Which operators carry a lower bound: 5 electrons in 5 orbitals of HOO···CH₃···SiH₃ with C 1.52 Å from O5 and 3.07 Å from Si

The reacting complex HOO···CH₃···SiH₃, with C 1.52 Å from O5 and 3.07 Å from Si, in a straight line. Bond lengths in Å: C–H4 1.08. We keep 5 electrons in 5 localized ROHF/6-31G orbitals of the doublet, and freeze the other 38. Filled in the mean field: 1 = σ(C–O5), 2 = σ(C–H4). Half filled: 3 = sp(Si). Empty: 4 = σ*(C–O5), 5 = σ*(C–H4).

Let a_p and b_p remove an up and a down electron from orbital p, and E_pq = a_p†a_q + b_p†b_q. Then H = Σ h_pq E_pq + ½ Σ (pq|rs) (E_pq E_rs − δ_qr E_ps) is defined by these rounded integrals, with h_pq = h_qp and (pq|rs) = (qp|rs) = (rs|pq). Any others are set to zero. That can drop small repulsion integrals. With that and the rounding, this H is only a model of the active space. Energies are in millihartree.
h11 = −2561, h22 = −2372, h33 = −1093, h44 = −1740, h55 = −1456, h12 = −124, h13 = −31, h14 = −79, h15 = −35, h23 = 46, h24 = −55, h25 = −144, h34 = 112, h35 = 21, h45 = −30
(11|11) = 772, (11|22) = 380, (11|33) = 162, (11|44) = 638, (11|55) = 378, (22|22) = 697, (22|33) = 215, (22|44) = 444, (22|55) = 640, (33|33) = 399, (33|44) = 189, (33|55) = 208, (44|44) = 623, (44|55) = 440, (55|55) = 636
(12|12) = 12, (13|13) = 5, (14|14) = 173, (15|15) = 11, (23|23) = 3, (24|24) = 28, (25|25) = 158, (34|34) = 8, (45|45) = 25
(11|12) = 21, (11|13) = 42, (11|14) = −110, (11|23) = −14, (11|24) = 36, (11|25) = 76, (11|34) = −50, (11|35) = −6, (11|45) = 26, (22|12) = 11, (22|14) = 91, (22|15) = 23, (22|23) = −28, (22|24) = 4, (22|34) = −18, (22|35) = −6, (22|45) = 10, (33|12) = −6, (33|13) = −14, (33|14) = 22, (33|23) = 10, (33|24) = −13, (33|25) = 3, (33|34) = 25, (33|35) = 4, (33|45) = −6, (44|12) = 16, (44|13) = 25, (44|14) = −7, (44|23) = −15, (44|24) = 20, (44|25) = 105, (44|34) = −40, (44|35) = −8, (44|45) = 11, (55|12) = 7, (55|14) = 88, (55|15) = 19, (55|23) = −24, (55|25) = −20, (55|34) = −18, (55|35) = −4, (55|45) = 6
(12|14) = 7, (12|15) = 9, (12|24) = 17, (12|25) = 9, (12|45) = 14, (13|14) = −22, (13|24) = 3, (13|34) = −5, (14|15) = 12, (14|23) = −3, (14|24) = −4, (14|25) = 37, (14|34) = 13, (14|45) = −8, (15|24) = 12, (15|25) = −4, (15|45) = 14, (23|24) = −3, (24|25) = 4, (24|34) = −4, (24|45) = 23, (25|34) = −5, (25|35) = −9, (25|45) = −6, (34|45) = −3

E₀ is the lowest energy of this finite-basis H for 5 electrons with total spin 1/2. ⟨H⟩ is linear in the moments γ_pq = ⟨E_pq⟩ and Γ(pq|rs) = ⟨E_pq E_rs⟩ − δ_qr γ_ps, the spin-free one- and two-electron reduced density matrices (RDMs). As H is real, we can take the state to be real, with γ_pq = γ_qp and Γ(pq|rs) = Γ(rs|pq) = Γ(qp|sr). Minimizing ⟨H⟩ over all values of the moments that meet a chosen set of necessary conditions is a semidefinite program, and gives a lower bound (the variational 2-RDM method, or bootstrap).

Our operators are the excitations E_pq, the triplet excitations M_pq = √6 b_p†a_q, the singlet pairs S_pq = b_q a_p + b_p a_q, the triplet pairs T_pq = √6 a_q a_p, the hole pairs S† and T†, and c_p = √2 a_p and c†. The square roots only clear fractions. Averaging a state over all directions of its spin leaves γ and Γ unchanged, so we always do so, for trial states too. Then γ and Γ determine the averages of our operators' products. Normal ordering gives
⟨M_pq†M_rs⟩ = 3δ_pr γ_qs − Γ(qp|rs) − 2Γ(qs|rp)
⟨S_pq†S_rs⟩ = Γ(pr|qs) + Γ(ps|qr)
For holes, add 2δ_pq w_rs + 2δ_rs w_pq − δ_ps w_rq − δ_rq w_ps to each Γ(pq|rs), where w = δ − γ.

The N-representability conditions that we impose are:
- Sum rules, two for the number of electrons and one for the total spin: R = Σ γ_pp − 5, R_pq = Σ_r Γ(pq|rr) − 4γ_pq and V = Σ Γ(pq|qp) + 4 are zero.
- Box bounds: 0 ≤ γ_pp ≤ 2, 0 ≤ Γ(pp|qq) ≤ 4, and any other γ is within ±1 and Γ within ±2.
- ⟨A†A⟩ ≥ 0 for each single operator A above.
- The square O†O has ⟨O†O⟩ ≥ 0 for every real combination O of the operators in a chosen basis, so that their moment matrix ⟨A†B⟩ is positive semidefinite. It has a block for each type of operator, and the constant 1 counts as type E. Complete blocks give the P (S, T), Q (S†, T†) and G (E, M) conditions.

This H is small enough to diagonalize, so we do that first. To make a trial state, we take the main kets of the exact lowest state, and optimize and round their amplitudes. This trial state, which we don't normalize, gives an upper bound. In its kets, pq creates the singlet pair a_p†b_q† + a_q†b_p†, pp creates a_p†b_p†, and a lone p creates a_p†.
ψ = 500|11 22 3⟩ − 49|22 44 3⟩ − 45|11 55 3⟩ − 9|14 25 3⟩ − 8|22 33 4⟩ − 7|11 44 3⟩ − 5|15 24 3⟩ + 5|22 44 1⟩ + 5|44 55 3⟩ − 4|12 44 3⟩ − 3|11 55 2⟩ − 3|12 55 3⟩ + 3|14 22 3⟩ − 3|22 34 1⟩ − 2|22 45 3⟩ + 2|24 33 1⟩ + |25 44 3⟩
Its energy is U ≈ −7282.360, and its correlation energy, counted from its first ket, is 34. The orbitals hold 1.98, 1.98, 1.00, 0.02 and 0.02 electrons. By the gap we mean U minus the lower bound, and by a gain or loss a rise or fall of the lower bound. We also use E₀ to judge our progress and decide when to stop.

We start with all 111 operators in the basis. The bound is then −7284.240, and the gap is 1.880. Adding the T1 and T2 conditions as well, ⟨O†O + OO†⟩ ≥ 0 for every cubic O, would leave 0.250. The question is which of our operators the bound needs, if we let the gap grow to a limit of about 11. Choices are made before rounding, and ties or very near ties are broken arbitrarily. Gains, losses and computed bounds follow from the rounded gaps, so a very small gain or loss shows as zero. Moments, matrix entries, weights and other diagnostics are each rounded from unrounded values, so they can disagree in the last digits, or show as zero when small. Numbers are computed in floating point unless they are called proved. Proved bounds are rounded outwards, and the windows between them come from the printed numbers, as do percentages. By the minimizer we mean the optimal moments, taken near their analytic centre if they aren't unique.

Leaving aside the smallest blocks:
block | operators | gap without it | gap with no other block
E | 26 | 26.91 | 42.0
M | 25 | 5.50 | 394
S | 15 | 2.963 | 2149
S† | 15 | 3.03 | 1802
T | 10 | 1.961 | 6877
T† | 10 | 1.983 | 6499

The dual solution is a certificate: it writes ⟨H⟩ as the bound plus nonnegative terms, such as weighted squares. A term's slack is its value in ψ, so the slacks add up to the gap and show where the bound, or ψ, falls short. In a tight certificate, an operator's square can therefore have a large weight only if the operator nearly annihilates ψ. A certificate's split into squares isn't unique, so squares that we quote in different places can come from different splits.

These are some of the certificate's main squares:
weight | operator | slack
422 | E25 + 0.2 E44 + 0.16 E11 − 0.4 + … | 0.16
377 | E14 − 0.35 E11 − 0.32 E44 + 0.41 + … | 0.17
303 | E44 + E11 + 0.62 E55 − 3.22 + … | 0.10
137 | E22 + 0.99 E55 + 0.44 E12 − 1.91 + … | 0.47
106 | M14 − 0.21 M44 + 0.13 M25 − 0.1 M41 + … | 0.11
The sum E11 + E44 counts the electrons in σ(C–O5) and σ*(C–O5) together, and that number fluctuates much less than its parts: its variance is 0.0013 in ψ, against 0.041 for E44 alone.
The sum E11 + E44 counts the electrons in σ(C–O5) and σ*(C–O5) together, and that number fluctuates much less than its parts: its variance is 0.0013 in ψ, against 0.040 for E11 alone.
The sum E22 + E55 counts the electrons in σ(C–H4) and σ*(C–H4) together, and that number fluctuates much less than its parts: its variance is 0.0011 in ψ, against 0.034 for E22 alone.

Losses from leaving out sum rules instead: the R_pp → 0.007; the other R_pq → 0.000; the spin rules → 0.054; all but R → 0.111.

We first remove the whole of blocks T, c and c†, which leaves a gap of 1.961. We then try removing each operator in turn, and drop E33, M12, M35, S15, S24, S15†, S35†, T12†, T23†, T34†, T35† and T45†, which add little. That leaves a gap of 2.011. From here we remove one operator at a time. Removing an operator is like adding an infinite ε to its diagonal entry in the moment matrix. As ε grows, the bound falls at the rate Z, the operator's diagonal entry in the certificate's Gram matrix. But Z shrinks as other operators take over, at first over the range r = −Z/(dZ/dε). So Zr is a rough guide to the loss. It is usually too low, and far too low if the others can't take over fully. One extra solve gives Z and r for every operator, from the interior-point solver's Hessian on the central path at a barrier weight of gap/200. The first time, we try every removal by solving again. After that we try the four with the least Zr, five at random, and those that lost least when last tried. We take the one that loses least, and the tables show it with a random sample of the others that we tried.

Next we remove these, with the gap after each: M21 → 2.023; M15 → 2.032; M23 → 2.045; M53 → 2.067; S24† → 2.093.

With 74 operators left, the gap is 2.093. We try 12 removals, and show 9.
operator | Z | r | Zr | loss
E52 | 4.0 | 0.86 | 3.4 | 9.09
M13 | 0.52 | 0.033 | 0.017 | 0.035
M24 | 3.1 | 0.0087 | 0.027 | 0.052
M45 | 1.9 | 0.043 | 0.082 | 0.154
M51 | 0.0081 | 3.3 | 0.027 | 0.030
S11 | 0.58 | 0.25 | 0.15 | 0.302
S13 | 0.060 | 0.54 | 0.032 | 0.035
S25† | 10 | 0.0019 | 0.019 | 0.039
T15† | 1.0 | 0.040 | 0.040 | 0.039
We remove M51, which moves an electron from σ(C–O5) to σ*(C–H4) and flips its spin.

With 73 operators left, the gap is 2.123. We try 10 removals, and show 8.
operator | Z | r | Zr | loss
E31 | 0.19 | 0.76 | 0.14 | 0.306
E35 | 2.4 | 0.0095 | 0.023 | 0.076
M13 | 0.55 | 0.032 | 0.018 | 0.036
M24 | 3.3 | 0.011 | 0.036 | 0.071
M34 | 0.83 | 0.033 | 0.027 | 0.068
S13 | 0.061 | 0.55 | 0.034 | 0.036
S22 | 0.67 | 0.32 | 0.21 | 0.748
S25† | 10 | 0.0019 | 0.019 | 0.042
We remove M13, which moves an electron from sp(Si) to σ(C–O5) and flips its spin.
The new minimizer has Γ(12|53) = −0.007 (0.000 in ψ; coefficient 0 in ⟨H⟩) and Γ(25|25) = −0.184 (−0.178 in ψ; coefficient 158 in ⟨H⟩, counting every term with this moment). For A = M25, B = M13, C = M52 and D = M41,
⟨A†A⟩ = 3γ55 − 2Γ(22|55) − Γ(25|52) = 0.0538
⟨A†B⟩ = −2Γ(12|53) − Γ(13|52) = 0.0131, ⟨B†B⟩ = 3γ33 − 2Γ(11|33) − Γ(13|31) = 0.042
⟨A†C⟩ = −3Γ(25|25) = 0.5530, ⟨B†C⟩ = −Γ(13|25) − 2Γ(15|23) = 0.030, ⟨C†C⟩ = 3γ22 − 2Γ(22|55) − Γ(25|52) = 5.94
⟨A†D⟩ = −Γ(14|25) − 2Γ(15|24) = 0.099, ⟨B†D⟩ = −3Γ(13|14) = −0.07, ⟨C†D⟩ = −2Γ(12|54) − Γ(14|52) = 0.02, ⟨D†D⟩ = 3γ11 − 2Γ(11|44) − Γ(14|41) = 5.93
So O = A − 0.3B − 0.1C − 0.02D has ⟨O†O⟩ = −0.0020, against 0.0042 in ψ.

Next we remove S13, which leaves a gap of 2.194.

With 71 operators left, the gap is 2.194. We try 10 removals, and show 6.
operator | Z | r | Zr | loss
E31 | 0.21 | 0.87 | 0.18 | 0.381
E55 | 182 | 0.0014 | 0.25 | 78.5
M41 | 1.1 | 0.87 | 1.0 | 1.90
S35 | 2.9 | 0.010 | 0.029 | 0.035
S44 | 38 | 0.0038 | 0.14 | 1.02
S13† | 4.5 | 0.0079 | 0.036 | 0.084
We remove S35, which takes a singlet pair from sp(Si) and σ*(C–H4).
The new minimizer has Γ(13|45) = 0.005 (0.000 in ψ; coefficient 0 in ⟨H⟩) and Γ(35|53) = −0.015 (−0.009 in ψ; coefficient 0 in ⟨H⟩). For A = S14 and B = S35,
⟨A†A⟩ = Γ(11|44) + Γ(14|41) = 0.002
⟨A†B⟩ = Γ(13|45) + Γ(15|43) = 0.0073, ⟨B†B⟩ = Γ(33|55) + Γ(35|53) = 0.003
So O = A − B has ⟨O†O⟩ = −0.010, against 0.011 in ψ.

Next we remove these, with the gap after each: M34 → 2.272; S14† → 2.322; S12 → 2.365; T15† → 2.431.

With 66 operators left, the gap is 2.431. We try 11 removals, and show 8.
operator | Z | r | Zr | loss
E53 | 0.092 | 1.2 | 0.11 | 0.185
M42 | 0.012 | 4.2 | 0.050 | 0.064
M54 | 1.2 | 0.050 | 0.060 | 0.099
S11 | 0.39 | 0.36 | 0.14 | 0.288
S45 | 12 | 0.0051 | 0.061 | 0.129
S12† | 10 | 0.0043 | 0.043 | 0.152
S25† | 6.5 | 0.0037 | 0.024 | 0.106
S45† | 0.069 | 1.1 | 0.076 | 0.091
We remove M42, which moves an electron from σ(C–H4) to σ*(C–O5) and flips its spin.

With 65 operators left, the gap is 2.495. We try 11 removals, and show 8.
operator | Z | r | Zr | loss
E15 | 34 | 0.0040 | 0.14 | 13.68
E34 | 11 | 0.020 | 0.22 | 2.42
E55 | 211 | 0.0018 | 0.38 | 112.0
S14 | 23 | 0.0046 | 0.11 | 0.235
S33 | 20 | 0.0027 | 0.054 | 0.351
S34 | 4.2 | 0.012 | 0.050 | 0.072
S12† | 10 | 0.0035 | 0.035 | 0.139
S25† | 6.4 | 0.0039 | 0.025 | 0.103
We remove S34, which takes a singlet pair from sp(Si) and σ*(C–O5). That makes the constant matter more: its loss rises from 3.76 to 15.22.
The new minimizer has Γ(35|44) = 0.008 (0.000 in ψ; coefficient −16 in ⟨H⟩) and Γ(33|34) = −0.0043 (−0.0016 in ψ; coefficient 50 in ⟨H⟩). For A = S33, B = S45 and C = S34,
⟨A†A⟩ = 2Γ(33|33) = 0.002
⟨A†B⟩ = 2Γ(34|35) = 0.0020, ⟨B†B⟩ = Γ(44|55) + Γ(45|54) = 0.003
⟨A†C⟩ = 2Γ(33|34) = −0.009, ⟨B†C⟩ = Γ(34|45) + Γ(35|44) = 0.010, ⟨C†C⟩ = Γ(33|44) + Γ(34|43) = 0.020
So O = A − B + 0.7C has ⟨O†O⟩ = −0.016, against 0.0039 in ψ.

Next we remove these, with the gap after each: M32 → 2.632; T24† → 2.692; S12† → 2.757.

With 61 operators left, the gap is 2.757. We try 9 removals, and show 5.
operator | Z | r | Zr | loss
M22 | 36 | 0.012 | 0.43 | 1.11
S33 | 4.1 | 0.0043 | 0.018 | 0.35
S55 | 53 | 0.0025 | 0.13 | 0.67
S44† | 0.87 | 0.56 | 0.49 | 1.38
S45† | 0.037 | 1.4 | 0.052 | 0.045
We remove S45†, which puts a singlet pair into σ*(C–O5) and σ*(C–H4).
The new minimizer has Γ(14|14) = −0.201 (−0.194 in ψ; coefficient 173 in ⟨H⟩) and Γ(14|15) = −0.026 (−0.008 in ψ; coefficient 24 in ⟨H⟩). For A = S11†, B = S44†, C = S34† and D = S45†,
⟨A†A⟩ = 4 − 4γ11 + 2Γ(11|11) = 0.04310
⟨A†B⟩ = 2Γ(14|14) = −0.4016, ⟨B†B⟩ = 4 − 4γ44 + 2Γ(44|44) = 3.947
⟨A†C⟩ = 2Γ(13|14) = 0.043, ⟨B†C⟩ = −2γ34 + 2Γ(34|44) = 0.01, ⟨C†C⟩ = 2 − γ33 − γ44 + Γ(33|44) + Γ(34|43) = 1.00
⟨A†D⟩ = 2Γ(14|15) = −0.053, ⟨B†D⟩ = −2γ45 + 2Γ(44|45) = 0.01, ⟨C†D⟩ = −γ35 + Γ(34|45) + Γ(35|44) = 0.00, ⟨D†D⟩ = 2 − γ44 − γ55 + Γ(44|55) + Γ(45|54) = 1.96
So O = A + 0.1B − 0.04C + 0.03D has ⟨O†O⟩ = −0.0010, against 0.0011 in ψ.

Next we remove these, with the gap after each: S25† → 2.874; M31 → 2.979.

With 58 operators left, the gap is 2.979. We try 11 removals, and show 8.
operator | Z | r | Zr | loss
E15 | 45 | 0.0088 | 0.40 | 17.56
E41 | 5.1 | 1.2 | 6.1 | 11.15
E42 | 0.16 | 1.5 | 0.24 | 0.61
E43 | 0.23 | 1.4 | 0.32 | 1.01
M24 | 2.1 | 0.025 | 0.053 | 0.13
M43 | 0.029 | 2.4 | 0.070 | 0.09
M54 | 1.5 | 0.052 | 0.078 | 0.12
S11 | 0.42 | 0.44 | 0.18 | 0.34
We remove M43, which moves an electron from sp(Si) to σ*(C–O5) and flips its spin.

Next we remove these, with the gap after each: M54 → 3.18; S23† → 3.30; M24 → 3.41; S25 → 3.49; S14 → 3.64.

With 52 operators left, the gap is 3.64. We try 11 removals, and show 6.
operator | Z | r | Zr | loss
E41 | 5.3 | 1.5 | 8.0 | 11.93
S23 | 0.084 | 1.0 | 0.084 | 0.15
S45 | 7.6 | 0.0078 | 0.059 | 0.29
S13† | 6.2 | 0.012 | 0.074 | 0.67
S55† | 0.58 | 0.51 | 0.30 | 0.42
T13† | 1.6 | 0.065 | 0.10 | 0.37
We remove S23, which takes a singlet pair from σ(C–H4) and sp(Si). That makes E22 matter more: its loss rises from 314 to 450.
The new minimizer has Γ(24|34) = 0.04 (0.00 in ψ; coefficient −8 in ⟨H⟩). For A = S44, B = S11, C = S23 and D = S22,
⟨A†A⟩ = 2Γ(44|44) = 0.0457
⟨A†B⟩ = 2Γ(14|14) = −0.408, ⟨B†B⟩ = 2Γ(11|11) = 3.95
⟨A†C⟩ = 2Γ(24|34) = 0.081, ⟨B†C⟩ = 2Γ(12|13) = −0.01, ⟨C†C⟩ = Γ(22|33) + Γ(23|32) = 0.99
⟨A†D⟩ = 2Γ(24|24) = −0.112, ⟨B†D⟩ = 2Γ(12|12) = 0.01, ⟨C†D⟩ = 2Γ(22|23) = 0.04, ⟨D†D⟩ = 2Γ(22|22) = 3.96
So O = A + 0.1B − 0.1C + 0.03D has ⟨O†O⟩ = −0.0058, against 0.012 in ψ.

Next we remove S33†, which leaves a gap of 3.98.

With 50 operators left, the gap is 3.98. We try 11 removals, and show 7.
operator | Z | r | Zr | loss
E34 | 22 | 0.10 | 2.2 | 59.9
E43 | 0.47 | 4.0 | 1.9 | 3.77
E45 | 21 | 0.015 | 0.32 | 8.93
M55 | 18 | 0.0050 | 0.090 | 0.26
S11 | 0.46 | 0.45 | 0.21 | 0.45
S44† | 1.0 | 0.77 | 0.77 | 1.40
T13† | 1.9 | 0.061 | 0.12 | 0.38
We remove M55, which flips the spin in σ*(C–H4). That makes M25 matter more: its loss rises from 1.20 to 1.71.
The new minimizer has Γ(15|51) = −0.001 (−0.017 in ψ; coefficient 11 in ⟨H⟩), γ11 = 1.975, γ55 = 0.020, Γ(11|11) = 1.973, Γ(11|55) = 0.030 and Γ(55|55) = 0.018. For O = M11 + M55,
⟨O†O⟩ = [3γ11 − 3Γ(11|11)] + [3γ55 − 3Γ(55|55)] − 2[Γ(11|55) + 2Γ(15|51)] = 0.006 + 0.006 − 0.056 = −0.044, against 0.0094 in ψ.

With 49 operators left, the gap is 4.24. We try 11 removals, and show 7.
operator | Z | r | Zr | loss
E12 | 38 | 0.064 | 2.4 | 30.5
E32 | 0.074 | 1.2 | 0.089 | 0.74
E51 | 0.21 | 4.5 | 0.95 | 2.26
M33 | 0.035 | 3.7 | 0.13 | 0.24
S55 | 21 | 0.0047 | 0.10 | 0.21
T13† | 2.0 | 0.058 | 0.12 | 0.34
T25† | 18 | 0.0093 | 0.17 | 0.47
We remove S55, which takes a singlet pair from σ*(C–H4).
The new minimizer has Γ(35|35) = 0.023 (0.000 in ψ; coefficient 0 in ⟨H⟩), Γ(33|33) = 0.002 and Γ(55|55) = 0.018. For O = S33 − 0.7 S55,
⟨O†O⟩ = 2Γ(33|33) + 0.98Γ(55|55) − 2.8Γ(35|35) = 0.004 + 0.018 − 0.064 = −0.042, against 0.017 in ψ.

Next we remove these, with the gap after each: M33 → 4.72; T25† → 5.04; S45 → 5.21; S22 → 5.31; S11 → 5.42; T13† → 5.78; T14† → 5.78; S13† → 6.13; S34† → 6.47; M45 → 6.84.

With 38 operators left, the gap is 6.84. We try 9 removals, and show 6.
operator | Z | r | Zr | loss
E11 | 396 | 0.012 | 4.8 | 1128
E23 | 25 | 0.049 | 1.2 | 29.2
E35 | 16 | 0.011 | 0.18 | 23.4
S33 | 8.9 | 0.010 | 0.089 | 0.56
S44 | 1.0 | 0.081 | 0.081 | 0.56
S44† | 1.0 | 0.65 | 0.65 | 2.59
We remove S33, which takes a singlet pair from sp(Si).
The new minimizer has Γ(34|34) = −0.14 (0.00 in ψ; coefficient 8 in ⟨H⟩), Γ(33|33) = 0.00 and Γ(44|44) = 0.03. For O = S33 + 0.9 S44,
⟨O†O⟩ = 2Γ(33|33) + 1.62Γ(44|44) + 3.6Γ(34|34) = 0.00 + 0.05 − 0.50 = −0.45, against 0.033 in ψ.

Next we remove S44, which leaves a gap of 7.40.

With 36 operators left, the gap is 7.40. We try 9 removals, and show 7.
operator | Z | r | Zr | loss
E13 | 33 | 0.078 | 2.6 | 78.0
E23 | 27 | 0.035 | 0.95 | 28.8
E35 | 17 | 0.0084 | 0.14 | 23.2
E45 | 32 | 0.014 | 0.45 | 55.5
E54 | 19 | 0.013 | 0.25 | 45.7
M44 | 18 | 0.025 | 0.45 | 0.54
S11† | 57 | 0.0082 | 0.47 | 2.65
We remove M44, which flips the spin in σ*(C–O5). That makes M14 matter more: its loss rises from 2.21 to 4.57.
The new minimizer has Γ(44|44) = 0.028 (0.020 in ψ) and Γ(22|44) = 0.047 (0.040 in ψ). For A = M22 and B = M44,
⟨A†A⟩ = 3γ22 − 3Γ(22|22) = 0.000
⟨A†B⟩ = −Γ(22|44) − 2Γ(24|42) = −0.011, ⟨B†B⟩ = 3γ44 − 3Γ(44|44) = 0
So O = A + B has ⟨O†O⟩ = −0.022, against 0.010 in ψ.

Next we remove these, with the gap after each: M22 → 8.56; M11 → 9.36; E42 → 10.66.

Every removal that we try now would take the gap past our limit, so we stop. A check of all the removals shows that the cheapest, of E53, would raise it to 12.71. We end with these 32 operators, for which the bound is −7293.02 and the gap is 10.66:
Block E: all but E33 and E42
Block M: M14, M25, M41, M52
Block S†: S11†, S22†, S44†, S55†

Losses don't add. Two operators that can stand in for each other lose more together than the sum, and two that need each other lose less. We try a random 40 of the 390 pairs that share an orbital or a block. These are the three that lose most relative to the sum, the two that lose least, and three more at random:
A | B | without A | without B | without both
E13 | E45 | 94.5 | 140.8 | 234.5
E21 | E24 | 112.6 | 803 | 859
E25 | E52 | 144.3 | 27.9 | 1328
E34 | E44 | 96.3 | 1388 | 1452
E34 | E53 | 96.3 | 2.05 | 165.8
E51 | E53 | 3.56 | 2.05 | 5.04
E52 | E53 | 27.9 | 2.05 | 63.7
M25 | M52 | 3.32 | 4.11 | 6.03

The sum-of-squares certificate for the conditions that we chose, rounded to rational numbers and verified in exact arithmetic, proves E₀ ≥ −7293.03. These are some of its main squares:
weight | operator | slack
427 | E14 − 0.27 E11 + 0.15 E22 + 0.23 + … | 1.8
339 | E11 + 0.9 E44 + 0.43 E55 − 2.83 + … | 0.5
318 | E25 − 0.2 E55 − 0.14 E22 + 0.29 + … | 0.5
204 | E22 + 0.92 E55 + 0.3 E12 − 2 + … | 0.7
101 | S22† + 0.13 S11† + 0.11 S55† + 0.07 S44† | 0.9
98 | M14 − 0.12 M41 + 0.09 M25 − 0.03 M52 | 0.4
Since E14 puts an electron into the nearly full σ(C–O5), it nearly annihilates ψ, and its square averages to only 0.021 there.

With the trial state, we have proved −7293.03 ≤ E₀ ≤ −7282.36, a window of 10.67, or 31% of ψ's correlation energy. Our earlier diagonalization gave E₀ ≈ −7282.57, so the lower bound is off by 10.46 and the upper by 0.21.